The best shape of cluster for the t–J model on the kagome lattice at n = 5/6

Spin-½ electrons move on an infinite two-dimensional lattice with sites A, B and C in each cell, and the operators c are projected so that no site is doubly occupied. Each cell's bonds, with the far end's cell offset in brackets, are A–B, A–C, B–C, B–A(1,0), C–A(0,1), B–C(1,−1). Each site has four bonds.

  H = Σ_bonds [−t T_ij + J(S_i·S_j − (1/4) n_i n_j)],

with T_ij = Σ_σ (c†_iσ c_jσ + h.c.), n_i = n_i↑ + n_i↓ and S_i the spin at i. Here t = −1 and J = 1. There are n = 5/6 electrons per site, or 5/2 per cell, and e is the ground-state energy per site.

Which of these clusters of six sites gives the highest lower bound on e? Sites are named by position, so B10 is site B of cell (1,0).
  (a) A00 B00 A01 B01 A10 C10
  (b) A01 B01 B10 C10 A11 C11
  (c) A00 B00 C00 A01 B01 C10
  (d) A00 B00 C00 A01 B01 A10
  (e) B00 C00 A01 B01 A10 C10
  (f) A00 B00 C00 A01 B01 C01
  (g) A01 B01 C01 A02 C10 A11

Bounds are rounded outwards (lower ones down, upper ones up), and a tiny safety margin can shift even round values. Gaps come from the printed numbers.

Averaging a ground state over the lattice's symmetries keeps its energy and gives equivalent terms equal means. All sites are equivalent. So if a cluster operator h has the same total coefficient, for each type of term, as one cell of H − μ Σ n_i, then 3e − 2.5μ = ⟨h⟩, which is at least the lowest level λ of h over all sectors of particle number and Sᶻ. Each bound has its own best μ, and a cluster's means refer to a mixture of the lowest states of h with the right density. A cell has six bonds, so with the sites numbered as listed, equal weights are:
cluster | bonds | shape | weight of a bond | of a site
(a) | 12 25 34 46 56 | path | 6/5 | 1/2
(b) | 12 24 25 34 45 56 | triangle, three dangling sites | 1 | 1/2
(c) | 12 13 23 34 45 56 | triangle, three dangling sites | 1 | 1/2
(d) | 12 13 23 26 34 45 | triangle, three dangling sites | 1 | 1/2
(e) | 12 15 23 34 46 56 | 6-ring | 1 | 1/2
(f) | 12 13 23 34 45 46 56 | two triangles | 6/7 | 1/2
(g) | 12 13 23 25 26 34 56 | two triangles, one dangling site | 6/7 | 1/2

Upper bounds come from trial states. Uncorrelated sites, filled at random, have energy −25/72. A Fermi sea with one fixed spin direction on each site (a net spin of 0.08 per site, densities that differ by up to 0.25 on equivalent sites) gives e ≤ −0.8000. Separate strips holding 8/9 of the bonds, in matrix-product states of bond dimension 120, give e ≤ −1.0384. A gap is the distance from a lower bound to −1.0384, relative to the energy −25/72 + 1.0384 ≈ 0.6912 gained over the uncorrelated sites.

Each bound is at its best μ. N lists the particle numbers in one optimal mixture, with uncertified probabilities.
cluster | equal weights | optimized weights | gap | N | seconds
(a) | −1.6687 | −1.6356 | 86% | 5 | 0.1
(b) | −1.5034 | −1.1667 | 19% | 3 (0.01), 4 (0.15), 5 (0.66), 6 (0.18) | <0.1
(c) | −1.4413 | −1.1667 | 19% | 3 (0.005), 4 (0.138), 5 (0.709), 6 (0.148) | 0.2
(d) | −1.4807 | −1.1667 | 19% | 3 (0.01), 4 (0.12), 5 (0.73), 6 (0.14) | 0.3
(e) | −1.5098 | −1.5098 | 68% | 5 | <0.1
(f) | −1.2732 | −1.1667 | 19% | 4 (0.124), 5 (0.751), 6 (0.125) | 0.2
(g) | −1.2972 | −1.1667 | 19% | 4 (0.07), 5 (0.86), 6 (0.07) | 0.3

Clusters (b), (c), (d), (f) and (g) tie for best after optimization, while with equal weights (f) is best. Reweighting helps (b) most, by 0.3367.

The weights of (a), at μ = 1.07, round to
  h = 0.74(T_12 + T_34)/2 + 4.23(T_25 + T_46)/2 + 1.03 T_56 + 1.43(S_1·S_2 + S_3·S_4)/2 + 2.75(S_2·S_5 + S_4·S_6)/2 + 1.82 S_5·S_6 − 0.09(n_1 n_2 + n_3 n_4)/2 − 1.03(n_2 n_5 + n_4 n_6)/2 − 0.38 n_5 n_6 + 0.13(n_1 + n_3)/2 − 1.84(n_2 + n_4)/2 − 1.5(n_5 + n_6)/2.
With 0, 1, 2, … electrons the lowest levels are about 0.00, −3.52, −6.60, −7.19, −7.574, −7.582, −7.551. The proved minimum gives e ≥ [−7.5817 + 1.07 × 2.5]/3 ≥ −1.6356.

For (b), at μ = 1, h is the sum over rows of the coefficient times the average of the operators.
operators | equal share | mean at equal shares (uncertified) | optimized coefficient, rounded
T_ij, total 6:
  T_12, T_34, T_56 | 1/2 | −0.32 | 0
  T_24, T_25, T_45 | 1/2 | −0.37 | 6
S_i·S_j, total 6:
  S_1·S_2, S_3·S_4, S_5·S_6 | 1/2 | −0.44 | 0
  S_2·S_4, S_2·S_5, S_4·S_5 | 1/2 | −0.07 | 6
n_i n_j, total −1.5:
  n_1 n_2, n_3 n_4, n_5 n_6 | 1/2 | 0.67 | 0.37
  n_2 n_4, n_2 n_5, n_4 n_5 | 1/2 | 0.56 | −1.87
n_i, total −3:
  n_1, n_3, n_6 | 1/2 | 0.89 | −0.37
  n_2, n_4, n_5 | 1/2 | 0.78 | −2.63
The levels are about 0.00, −2.88, −5.88, −6.000, −6.000, −6.000, −6.000. The proved minimum gives e ≥ [−6.0001 + 1 × 2.5]/3 = −1.1667. Equal weights let ⟨S_2·S_4⟩ exceed ⟨S_1·S_2⟩ by 0.37, and the optimum brings both to about −0.19.

The gap 0.1283 of (b) splits among the terms of H by the difference of their uncertified means:
term | coefficient per site | mean in the bound | in the best trial state | part of the gap
T_ij | 2 | −0.22240 | −0.20316 | 0.0385
S_i·S_j | 2 | −0.19427 | −0.14708 | 0.0944
n_i n_j | −0.5 | 0.66667 | 0.67594 | −0.0046

Two shapes can share H, each adding its own λ. Pairing (b) with (a), (c), (d), (e), (f) or (g) gains nothing at this precision.

Result: −1.1667 ≤ e ≤ −1.0384, a gap of 19%. The lower bound comes from cluster (b), as worked above. The best mean-field energy found, −0.8000, is too high by 0.2384 to 0.3667.

With J tripled, the optimized bounds become (a) −3.6357, (b) −2.8000, (c) −2.8086, (d) −2.8042, (e) −3.6007, (f) −2.7965 and (g) −2.6656, so now (g) is best.